Moment hierarchy for the transverse-field Ising antiferromagnet on a planar tiling (4.7²; 7³), J = (1, 1, 1), h = 0.6

Spins 1/2 with Pauli matrices X, Y, Z sit on an infinite planar tiling with the polygons (4.7²; 7³) around its vertices. Its 2D cell has twelve sites (A1 to A8, B1 to B4), and B2(0,−1) is B2 shifted by (0,−1) cells. Each cell's 18 bonds form three symmetry classes:
class 1, J₁ = 1: A1–B1, A2–B3, A3–B4, A4–B2(0,−1), A5–B2, A6–B4, A7–B1(1,0), A8–B3(1,1) (making three-site paths)
class 2, J₂ = 1: A1–A2, A1–A3, A2–A4, A3–A4, A5–A6, A5–A8, A6–A7, A7–A8 (making squares)
class 3, J₃ = 1: B1–B2, B3–B4(−1,0) (making dimers)
H = Σ J ZᵢZⱼ − h Σ Xᵢ counts each bond once, with h = 0.6. Bound the ground-state energy per site, e.

Bounds and proved ranges are rounded outwards (lower ends down, upper ends up). Gaps and percentages come from the printed numbers.

Let z₁, z₂, z₃ be the means of ⟨ZZ⟩ over each class and x(A), x(B) those of ⟨X⟩ over each letter's sites. Then e = (2/3)z₁ + (2/3)z₂ + (1/6)z₃ − 0.4 x(A) − 0.2 x(B). A site's X term anticommutes with its half of its bonds, of norm 1.5 at an A site and 1.5 at a B site. Their squares add, so e ≥ −(2/3)√(0.6² + 1.5²) − (1/3)√(0.6² + 1.5²) ≥ −1.6156.

Any state bounds e from above. These repeat a unit along the given cell vectors, perhaps with commuting or disjoint gates on top, so that interval arithmetic can evaluate them on the infinite lattice.
optimized unit | repeated by | e ≤
24 unentangled spins | (1,1) (1,−1) | −1.2619
twelve spins with 18 commuting gates exp(−iθSᶻSᶻ), one a bond, in local axes | (1,0) (0,1) | −1.2638
one 13-site and one 11-site cluster | (1,1) (1,−1) | −1.2706
one 13-site and one 11-site cluster joined by six 4-site gates | (1,1) (1,−1) | −1.2814

The matrix ⟨P†Q⟩ over any list of operators is positive semidefinite in every state. A ground state averaged over symmetries keeps its energy, so entries can be equated under translations and 8 point operations, and many vanish or coincide by spin symmetries and time reversal. Optimizing over the remaining entries, or moments, is a semidefinite program, whose dual certificate is verified in interval arithmetic. Lists are centred on A1 and B1, with 1 included, and reach is the sum of an operator's sites' distances from the centre, in bonds. For example, with A1, B1, A2, A3 as sites 0 to 3, the matrix's real part includes
P \ Q | Z₀ | Z₁ | Z₂ | Z₃ | iY₀
Z₀ | 1 | z₁ | z₂ | z₂ | x(A)
Z₁ | z₁ | 1 | ⟨Z₁Z₂⟩ | ⟨Z₁Z₃⟩ | 0
Z₂ | z₂ | ⟨Z₁Z₂⟩ | 1 | ⟨Z₂Z₃⟩ | 0
Z₃ | z₂ | ⟨Z₁Z₃⟩ | ⟨Z₂Z₃⟩ | 1 | 0
iY₀ | x(A) | 0 | 0 | 0 | 1

rung | operators added (how many at each centre) | moments | e ≥ | relative gap to −1.2814 | uncertified z₁, z₂, z₃, x(A), x(B) | seconds
1 | X, Y, Z to reach 1 (12+12); H's own bond strings to reach 1 (3+3) | 35 | −1.5797 | 23% | −0.95, −0.95, −0.95, 0.26, 0.26 | <0.1
2 | X, Y, Z to reach 2 (27+30); H's own bond strings to reach 3 (9+9) | 154 | −1.4246 | 11% | −0.76, −0.90, −0.93, 0.28, 0.29 | <0.1
3 | other Pauli strings on bonds to reach 1 (24+24) | 302 | −1.4124 | 10% | −0.76, −0.90, −0.94, 0.25, 0.25 | 0.1
4 | products of spins two steps apart to reach 2 (72+81) | 892 | −1.3413 | 4.7% | −0.68, −0.88, −0.72, 0.29, 0.34 | 0.9
5 | three-spin products to reach 2 (81+81) | 953 | −1.3381 | 4.4% | −0.68, −0.88, −0.72, 0.28, 0.33 | 1
6 | H's own bond strings to reach 8 (38+37); other Pauli strings on bonds to reach 3 (72+72) | 4187 | −1.3189 | 2.9% | −0.68, −0.88, −0.56, 0.29, 0.38 | 24
Three-spin products live on connected triples.

Starting from rung 5's −1.3381, each group of operators is either dropped or extended by one shell, and the extensions' gains were used to choose rung 6:
operators | e ≥ if dropped | next reach (how many) | moments | e ≥ if extended
X, Y, Z | −1.3388 | 3 (54+60) | 2317 | −1.3368
H's own bond strings | −1.3393 | 5 (18+21) | 1570 | −1.3276
other Pauli strings on bonds | −1.3395 | 3 (72+72) | 2470 | −1.3359
products of spins two steps apart | −1.3449 | not run | – | –
three-spin products | −1.3413 | not run | – | –
Dropping products of spins two steps apart costs most, 0.0068 or 12% of that rung's gap. Of the extensions that were run, that of H's own bond strings gains most, 0.0105 or 19% of that rung's gap.

Rung 6 raises the −1.6156 found by hand to −1.3189, with a separate certificate that isn't printed. So −1.3189 ≤ e ≤ −1.2814, which is 0.0195 to 0.0570 below the unentangled state's −1.2619. Diagonalizing 12 sites with periods (1,0) (0,1) gives an uncertified −1.2640, which the upper bound rules out for the infinite lattice. Minimizing and maximizing a mean under rung 5 and e ≤ −1.2814 bounds it too.
symmetry-averaged mean | rung 6, uncertified | best trial state | proved range
z₁ | −0.678 | −0.505 | −0.900 to −0.463
z₂ | −0.876 | −0.899 | ≤ −0.618
z₃ | −0.555 | −0.805 | not run
x(A) | 0.286 | 0.290 | not run
x(B) | 0.379 | 0.474 | −0.098 to 0.692
ZZ on A1–A4 (2 steps) | 0.844 | not run | ≥ 0.426
ZZ on A1–B3 (2 steps) | 0.615 | not run | 0.370 to 0.868
ZZ on A1–B2(0,−1) (3 steps) | −0.610 | not run | −0.889 to −0.214
ZZ on A1–A6 (3 steps) | −0.265 | not run | not run
ZZ on A1–A5(−1,0) (4 steps) | 0.331 | not run | not run

At other values of h, rung 5 and a state with commuting gates, its repeating unit and angles chosen afresh for each row, give these bounds, beside some of the rung's uncertified means:
h | e ≥ | e ≤ | relative gap | x(A) | x(B) | ZZ on A1–A4
0 | −1.2543 | −1.1666 | 7.5% | 0.00 | 0.00 | 0.91
0.2 | −1.2627 | −1.1777 | 7.2% | 0.08 | 0.10 | 0.90
0.4 | −1.2896 | −1.2104 | 6.5% | 0.18 | 0.21 | 0.89
0.8 | −1.4086 | −1.3364 | 5.4% | 0.39 | 0.44 | 0.80
1 | −1.5002 | −1.4274 | 5.1% | 0.50 | 0.54 | 0.72
1.4 | −1.7420 | −1.6643 | 4.7% | 0.68 | 0.71 | 0.52